CH₃ torsion in ethyl isocyanide: the A–E splitting

The CH₃ group of ethyl isocyanide (SMILES [C-]#[N+]CC) turns about its C–C bond. In cm⁻¹, on 2π-periodic functions,

H = −5.85 d²/dφ² + V, V = 1218(1 − cos 3φ)/2 + 4(1 − cos 6φ)/2.

V was fitted to MP2/def2-TZVPP energies along a relaxed scan, and F = 5.85 comes from the reduced moment of inertia; the rounded numbers define H.

H mixes the waves exp(imφ) only within a class of m modulo 3. Let E_A and E_E be the lowest levels for m ≡ 0 and m ≡ 1, and bound δ = E_E − E_A. All claims are about this model, not about experiment.

Bounds, including derived ones, are rounded outwards (lower ones down, upper ones up). Widths, ratios and the difference of two Ritz values come from the printed numbers.

With c = cos 3φ, V = 613 − 609c − 4c² ≥ 0. The positive function exp(bc) has local energy Hψ/ψ = V + 52.65(bc − b²(1 − c²)). At b = 2.3 that is 334.4815 − 487.905c + 274.5185c², least at c = 0.889, so by Barta's inequality both levels are at least 117.69.

In plane waves the diagonal is 5.85m² + 611, and m is coupled to m ± 3 by −304.5 and to m ± 6 by −1. For E_E keep the 5 waves m = −5, −2, 1, 4, 7, whose diagonal entries are 757.25, 634.4, 616.85, 704.6, 897.65. The lowest eigenvector of this block is about (0.274, 0.556, 0.630, 0.434, 0.175), and gives E_E ≤ 138.1.

Since V ≥ 0 and E_E ≤ 138.1, on the omitted waves H − E_E is at least the diagonal matrix 5.85m² − 138.1, which is 236.3 at m = −8, 446.9 at m = 10, 569.75 at m = −11 and 850.55 at m = 13, and larger beyond. Eliminating them (a Schur complement) therefore takes at most Σₘ H_am H_mb/(5.85m² − 138.1) from the block, as a matrix in a and b. The corners lose 304.5²/236.3 + 1²/569.75 = 392.39 at m = −5 and 304.5²/446.9 + 1²/850.55 = 207.48 at m = 7; the off-diagonal entries beside them lose 1.29 and 0.681, and the diagonal loses 0.00423 at m = −2 and 0.00224 at m = 4. With 64.6 subtracted from its diagonal, the lowered block has the positive pivots 300.3, 258.4, 191.0, 150.8, 1.3. So E_E ≥ 64.6.

Keeping more waves of least |m| in each class gives (fewer than 3 do not bound δ, and are left out):

waves | E_A | E_E | δ | width/final δ | time
3 | [−17533, 206] | ≤ 210.1 | no bound | – | 5 ms
5 | [95.1, 136.0] | [64.6, 138.1] | [−72, 43] | 1.1×10⁷ | 20 ms
7 | [122.9, 125.0] | [122.2, 125.4] | [−2.8, 2.5] | 490000 | 30 ms
9 | [123.918, 123.988] | [123.89, 124.02] | [−0.10, 0.11] | 19000 | 50 ms
11 | [123.9410, 123.9425] | [123.9405, 123.9436] | [−0.0020, 0.0026] | 420 | 70 ms
13 | [123.941364, 123.941384] | [123.941370, 123.941414] | [−1.4×10⁻⁵, 5.0×10⁻⁵] | 5.9 | 100 ms
15 | [123.94136837, 123.94136853] | [123.94137920, 123.94137962] | [1.067×10⁻⁵, 1.125×10⁻⁵] | 0.053 | 100 ms
17 | [123.94136840245, 123.94136840326] | [123.9413792747, 123.9413792773] | [1.08714×10⁻⁵, 1.08749×10⁻⁵] | 0.00032 | 200 ms
19 | [123.94136840255, 123.94136840256] | [123.94137927509, 123.94137927511] | [1.087253×10⁻⁵, 1.087256×10⁻⁵] | 2.8×10⁻⁶ | 200 ms

With 3 waves the omitted floor, 146.25 at |m| = 5, is not above the rounded upper bound 210.1, so E_E has no Schur bound. Barta's bound misses E_A by 6.3, or 580000 times δ, and the Schur bound overtakes it with 7 waves. The two levels' brackets separate with 15 waves. The difference of two Ritz values is no bound: with 13 waves it is 3.0×10⁻⁵. For ethyl isocyanide the splitting is 325.95 to 325.96 kHz, 1.86×10⁻⁶ of the free rotor's value 5.85 cm⁻¹.

Changing one thing at a time:

change | waves | E_A | δ | lower end/1.087253×10⁻⁵
CD₃ (F = 3.21) | 23 | [92.496, 92.497] | [1.112×10⁻⁸, 1.113×10⁻⁸] | 0.00102
CT₃ (F = 2.32) | 27 | [78.882, 78.883] | [1.049×10⁻¹⁰, 1.050×10⁻¹⁰] | 9.65×10⁻⁶
cos 6φ term dropped | 19 | [123.23, 123.24] | [1.11789×10⁻⁵, 1.11790×10⁻⁵] | 1.03
coefficient 1218 lowered to 1000 | 17 | [112.10, 112.11] | [5.671×10⁻⁵, 5.672×10⁻⁵] | 5.22
coefficient 1218 raised to 1400 | 19 | [133.03, 133.04] | [3.027×10⁻⁶, 3.028×10⁻⁶] | 0.278

Without the term in cos 6φ H is Mathieu's operator with q = 1218/52.65 ≈ 23.1339. The deep-well formula 315.9·√(2/π)·q^(3/4)·exp(−4√q) gives 1.173×10⁻⁵, which is 1.05 times the certified 1.11789×10⁻⁵.

Gaps and ratios use the printed bounds unless stated. Intermediate decimals and uncertified values are each rounded from full precision. The final splitting is the row with 19 waves.